A bulk donor with Weyl spin–orbit coupling, in a Zeeman field

In effective atomic units, H = ½p² + 1.5σ·p − 0.2σ_z − 1/r, with Pauli matrices σ. Enclose E, the lowest level with J_z = L_z + σ_z/2 = 1/2, in the 3D continuum.

Bounds, including intermediate ones, are rounded outwards (lower ones down, upper ones up). Gaps and percentages come from the printed numbers.

Without the attraction, H₀ has the lowest band ½p² − √((1.5p_x)² + (1.5p_y)² + (1.5p_z − 0.2)²). At its minimum the spin lies along the field, and the energy is E₀ = −1.5²/2 − 0.2 = −1.325.

Absorbing the coupling into a matrix gauge field costs at most (2.25 + 2.25 + 2.25)/2, so the diamagnetic inequality gives E ≥ −0.5 − 3.375 − 0.2 = −4.075. Giving 0.195p² to the attraction puts its lowest level in this sector, n = 1, at −0.5/0.39. Then the band of H₀ − 0.195p² starts at −1.5²/1.22 − 0.2 ≥ −2.045. Together, E ≥ −3.328. From above, the trial function e^(−λr) with nℓ, m, spin = 1s, 0, ↑ has ⟨H⟩ = 0.5λ² − λ − 0.2, and λ = 1 gives E ≤ −0.7.

To prove E ≥ ε, show that H − ε has no negative eigenvalue. For a share t of the kinetic energy, write H − ε = [t(p² + λ²)/2 − 1/r] + W. The bracket is diagonal in the Sturmians, which are Coulomb functions with the common exponent λ and ⟨1/r⟩ = 1, here times i^ℓ. Its entries are tλn − 1, with n = radial nodes + ℓ + 1, so only the first few are negative. If W ≥ 0, then W ≥ WP(PWP)⁻¹PW for any projector P (Aronszajn), and with P on a few Sturmians that leaves a finite matrix. For one function φ, with w = ⟨s, Wφ⟩ on each Sturmian s, the determinant changes sign, so that one negative eigenvalue is lifted, if ⟨φ, Wφ⟩ + Σw²/(tλn − 1) < 0. Sturmians left out of a table have w = 0.

Take t = 0.34, λ = 2.2 and ε = −2.73. Then the band of H₀ − 0.17p² starts at −1.5²/1.32 − 0.2 = −419/220. That is at least ε + tλ²/2 = −1.9072, so W ≥ 0. For the single Sturmian φ with nℓ, m, spin = 1s, 0, ↑,
  Wφ = [1.452/r + 0.31 + 1.5σ·p − 0.2σ_z]φ.
The table has each operator's element between s and φ at λ = 1. By scaling, w is their sum with the weights 0.31/2.2 ≈ 0.14091, 1.5 and −0.2/2.2 ≈ −0.090909, plus 1.452 for s = φ.
s (nℓ, m, spin) | overlap | σ·p | σ_z | w | tλn − 1 | w²/(tλn − 1)
1s, 0, ↑ | 1 | 0 | 1 | 1.502 | −0.252 | −8.952
2s, 0, ↑ | −√2/2 | 0 | −√2/2 | −0.03536 | 0.496 | 0.0025
2p, 1, ↓ | 0 | −1 | 0 | −1.500 | 0.496 | 4.536
2p, 0, ↑ | 0 | √2/2 | 0 | 1.061 | 0.496 | 2.270
The last column and ⟨φ, Wφ⟩ = 1.502 add up to −0.64 < 0. That lifts the bracket's only negative entry, so E ≥ −2.73.

A mixture φ = Σ c·s does better, at t = 0.35, λ = 1.8 and ε = −2.53. Then the band of H₀ − 0.175p² starts at −1.5²/1.3 − 0.2 = −251/130. That covers ε + tλ²/2 = −1.963. With ⟨X⟩ for ⟨s, Xφ⟩ at λ = 1.8,
  w = ⟨s, Wφ⟩ = 1.17·n·c + 0.91⟨1⟩ + 1.5⟨σ·p⟩ − 0.2⟨σ_z⟩.
s (nℓ, m, spin) | c | ⟨1⟩ | ⟨σ·p⟩ | ⟨σ_z⟩ | w | tλn − 1 | w²/(tλn − 1)
1s, 0, ↑ | 15 | 7.9405 | −7.8284 | 7.9405 | 11.445 | −0.37 | −354.02
2s, 0, ↑ | 1 | −4.7814 | 0 | −4.7814 | −1.0548 | 0.26 | 4.2792
2p, 1, ↓ | 5 | 5.5556 | −15.000 | −5.5556 | −4.6333 | 0.26 | 82.567
2p, 0, ↑ | −4 | −4.44444 | 10.6066 | −4.44444 | 3.3943 | 0.26 | 44.313
3s, 0, ↑ | 0 | −0.68041 | 4.5197 | −0.68041 | 6.2965 | 0.89 | 44.546
3p, 1, ↓ | 0 | −2.7778 | −1.4142 | 2.7778 | −5.2047 | 0.89 | 30.437
3p, 0, ↑ | 0 | 2.2222 | 1.0000 | 2.2222 | 3.0778 | 0.89 | 10.644
3d, 1, ↓ | 0 | 0 | 0.65685 | 0 | 0.98528 | 0.89 | 1.09
3d, 0, ↑ | 0 | 0 | −0.53632 | 0 | −0.80448 | 0.89 | 0.727
Here Σ cw = 133.9 and the last column sums to −135.4. Their total is negative, so E ≥ −2.53.

Now P takes all Sturmians with n ≤ N. The upper bound is Rayleigh–Ritz's in the same shells, with its own λ, and both are checked in interval arithmetic.
N | functions | λ | t | lower | upper | gap/binding | seconds, given λ
1 | 1 | 2.2 | 0.34 | −2.73 | −0.7 | 1.9 | 0.009
2 | 4 | 2.2 | 0.29 | −2.49 | −2.24 | 0.24 | 0.009
3 | 9 | 2.2 | 0.27 | −2.419 | −2.343 | 0.072 | 0.009
5 | 25 | 2.2 | 0.268 | −2.3868 | −2.3834 | 0.0032 | 0.01
7 | 49 | 2.2 | 0.267 | −2.385403 | −2.385266 | 1.3e-4 | 0.02
10 | 100 | 2.2 | 0.267 | −2.38534367 | −2.38534272 | 9.0e-7 | 0.03
The binding energy obeys 1.06034272 ≤ E₀ − E ≤ 1.06034367, and relative gaps use its lower end. The earlier lower bounds fall short of the best upper one by 159% (diamagnetic inequality), 89% (shared kinetic energy), 33% (one-function projection) and 14% (mixture).

Perturbation theory from −1/2 adds −0.2 at first order, and −3.375 (ℓ = 1) at second order. Its total, −4.08, is below the best lower bound by 160% of the binding energy.

Keeping only the lowest angular momenta, at N = 7 and the same λ, with t searched afresh:
max ℓ | its weight in ψ at N = 10 (uncertified) | lower | upper
0 | 0.59003 | −2.71 | −0.6
1 | 0.40365 | −2.3906 | −2.3773
2 | 0.00626 | −2.385434 | −2.38517
3 | 5.9e-5 | −2.385403 | −2.385265
4 | 4.4e-7 | −2.385403 | −2.385266

The best Ritz function's moments (uncertified), with the first trial's in brackets, are ⟨1/r⟩ ≈ 1.61 (1.00), ⟨r⟩ ≈ 0.869 (1.50), ⟨σ·p⟩ ≈ −1.95 (0) and ⟨σ_z⟩ ≈ 0.584 (1.00).

Varying the Zeeman field:
Zeeman field | E₀ | binding at least | at most
0 | −1.125 | 1.1571 | 1.1572
0.1 | −1.225 | 1.1051 | 1.1052
0.2 | −1.325 | 1.0603 | 1.0604
0.4 | −1.525 | 0.9875 | 0.9876
0.8 | −1.925 | 0.8863 | 0.8864

The sector's lowest level of H + gσ_z is concave in g, and its slope is the mean ⟨σ_z⟩. So the chords between lower bounds at ±g and E ≤ −2.38534272 enclose that mean.
g | lower at g | lower at −g | mean ≥ | ≤
0.06 | −2.35143177 | −2.42138685 | 0.565 | 0.601
0.006 | −2.38185253 | −2.38885623 | 0.5816 | 0.5856
0.0006 | −2.38499365 | −2.38569403 | 0.5817 | 0.5856